Saturation field of competing exchange on the bilayer trellis lattice, J = (0.6, −1, 0.5, 1)

Spins 1/2 sit on the infinite bilayer trellis lattice. Its 2D cell has four sites (A1 to A4), and A1(1,0) is A1 shifted by (1,0) cells. Each cell's twelve bonds form four symmetry classes:
class 1, J₁ = 0.6: A1–A1(1,0), A2–A2(1,0), A3–A3(1,0), A4–A4(1,0) (in a layer, making chains)
class 2, J₂ = −1: A1–A2, A1–A2(1,0), A3–A4, A3–A4(−1,0) (in a layer, making chains)
class 3, J₃ = 0.5: A1–A2(0,1), A3–A4(0,−1) (in a layer, making dimers)
class 4, J₄ = 1: A1–A4, A2–A3 (rungs, making dimers)
H = Σ J Sᵢ·Sⱼ − h Σ Sᶻᵢ counts each bond once, with ħ = 1. Bound h*, the least h at which the fully polarized state is a ground state.

Bounds are rounded outwards (lower ones down, upper ones up). Gaps come from the printed bounds.

Let p₁, p₂, p₃, p₄ average the singlet projector Π = 1/4 − S·S by class, and n average ν = 1/2 − Sᶻ. A cell's energy exceeds the polarized state's by −2.4 p₁ + 4p₂ − p₃ − 2p₄ + 4hn. Since 0 ≤ Πᵢⱼ ≤ νᵢ + νⱼ, and the antiferromagnetic couplings sum to 2.7 at A1, h* ≤ 2.7.

Give a magnon, or one flipped spin, the amplitudes u = 1, −1, 1, −1 on A1, A2, A3, A4, changing sign with each step along the first axis. A bond's Π is then (Δu)²/2, and by class Σ(Δu)² is 4 × 2² = 16, 2 × 2² = 8, 2 × 2² = 8 and 2 × 2² = 8. So h* ≥ (0.6 × 16 − 8 + 0.5 × 8 + 8)/(2 × 4) = 17/10 = 1.7.

This optimized state lies below the polarized one for h under its entry, by interval arithmetic.
state | h* ≥
one magnon, with Bloch phases (131°, −115°) per cell | 1.908
A search for compact bound states of two, three or four magnons found none that beats one magnon.

Spread the coefficients of −2.4 p₁ + 4p₂ − p₃ − 2p₄ + 4hn over a cluster to make an operator W, perhaps with added terms whose weights cancel over equivalent places. If W ≥ 0, then summing its symmetry copies shows that no state lies below the polarized one, so h* ≤ h. Here are five of 38 clusters tried with tuned weights, each the best trade-off of bound and simplicity in its size range, except IV, picked as a weaker contrast:
I, A1 with its six neighbours: A1, A2(0,1), A4, A2, A2(1,0), A1(1,0), A1(−1,0)
II, A1 with its six neighbours and two further sites: A1, A2(0,1), A4, A2, A2(1,0), A1(1,0), A1(−1,0), A4(1,0), A4(−1,0)
III, a square with six of its 14 neighbours and two further sites: A1, A4, A4(1,0), A1(1,0), A2(1,0), A3(1,0), A1(1,−1), A4(1,−1), A2, A3, A2(2,0), A3(2,0)
IV, a square with eight of its 16 neighbours: A1, A4, A3(0,1), A2(0,1), A2, A3, A1(0,1), A2(1,0), A3(1,0), A4(0,1), A1(−1,1), A4(−1,1)
V, A1 with its six neighbours and six further sites: A1, A2(0,1), A4, A2, A2(1,0), A1(1,0), A1(−1,0), A3, A3(1,0), A4(1,0), A4(−1,0), A2(1,1), A2(−1,1)
The table has the best h at which a search by Newton's method certified each, to 0.001, with the number of free weights in brackets.
cluster | sites | equal weights | tuned weights | added pair terms | added three-site terms | gap relative to 1.908 | seconds
I | 7 | 4.180 | 1.993 (6) | 1.989 (10) | 1.975 (18) | 3.5% | 2
II | 9 | 2.935 | 1.957 (9) | 1.931 (23) | 1.913 (73) | 0.26% | 3
III | 12 | 2.651 | 1.929 (8) | 1.919 (22) | not run | 0.58% | 4
IV | 12 | 2.051 | 2.040 (2) | 2.024 (4) | not run | 6.1% | 5
V | 13 | 2.406 | 1.920 (17) | 1.909 (65) | not run | 0.052% | 10

At h = 1.93, number the sites of III from 1 to 12 and share out these weights evenly:
Π, class 1, total −2.4: −0.55 over 1–4, 2–3; −1.85 over 5–9, 5–11, 6–10, 6–12
Π, class 2, total 4: 2.48 over 1–5, 2–6, 3–6, 4–5; 1.52 over 1–9, 2–10, 3–12, 4–11
Π, class 3, total −1: −1 over 5–7, 6–8
Π, class 4, total −2: −0.8 over 1–2, 3–4; −0.45 over 5–6; 0.14 over 7–8; −0.89 over 9–10, 11–12
ν, total 7.72: 1.48 over 1, 2, 3, 4; 2.86 over 5, 6; 0.68 over 7, 8; 2.7 over 9, 10, 11, 12
With 1 to 6 flipped spins, W's lowest levels are 0.0015, 0.00048, 0.0050, 0.092, 0.21, 0.46, and no other sector of flipped spins goes below the least of them. Interval Cholesky factorization proves W ≥ 0.00048 outside the polarized state, where it vanishes, so h* ≤ 1.93. The table's 1.929 comes from a separate certificate at that h, with the weights tuned to seven decimals.

The best upper bound is the table's entry for V with added pair terms, whose certificate isn't printed. So 1.908 ≤ h* ≤ 1.909. The two sides are only 0.001 apart.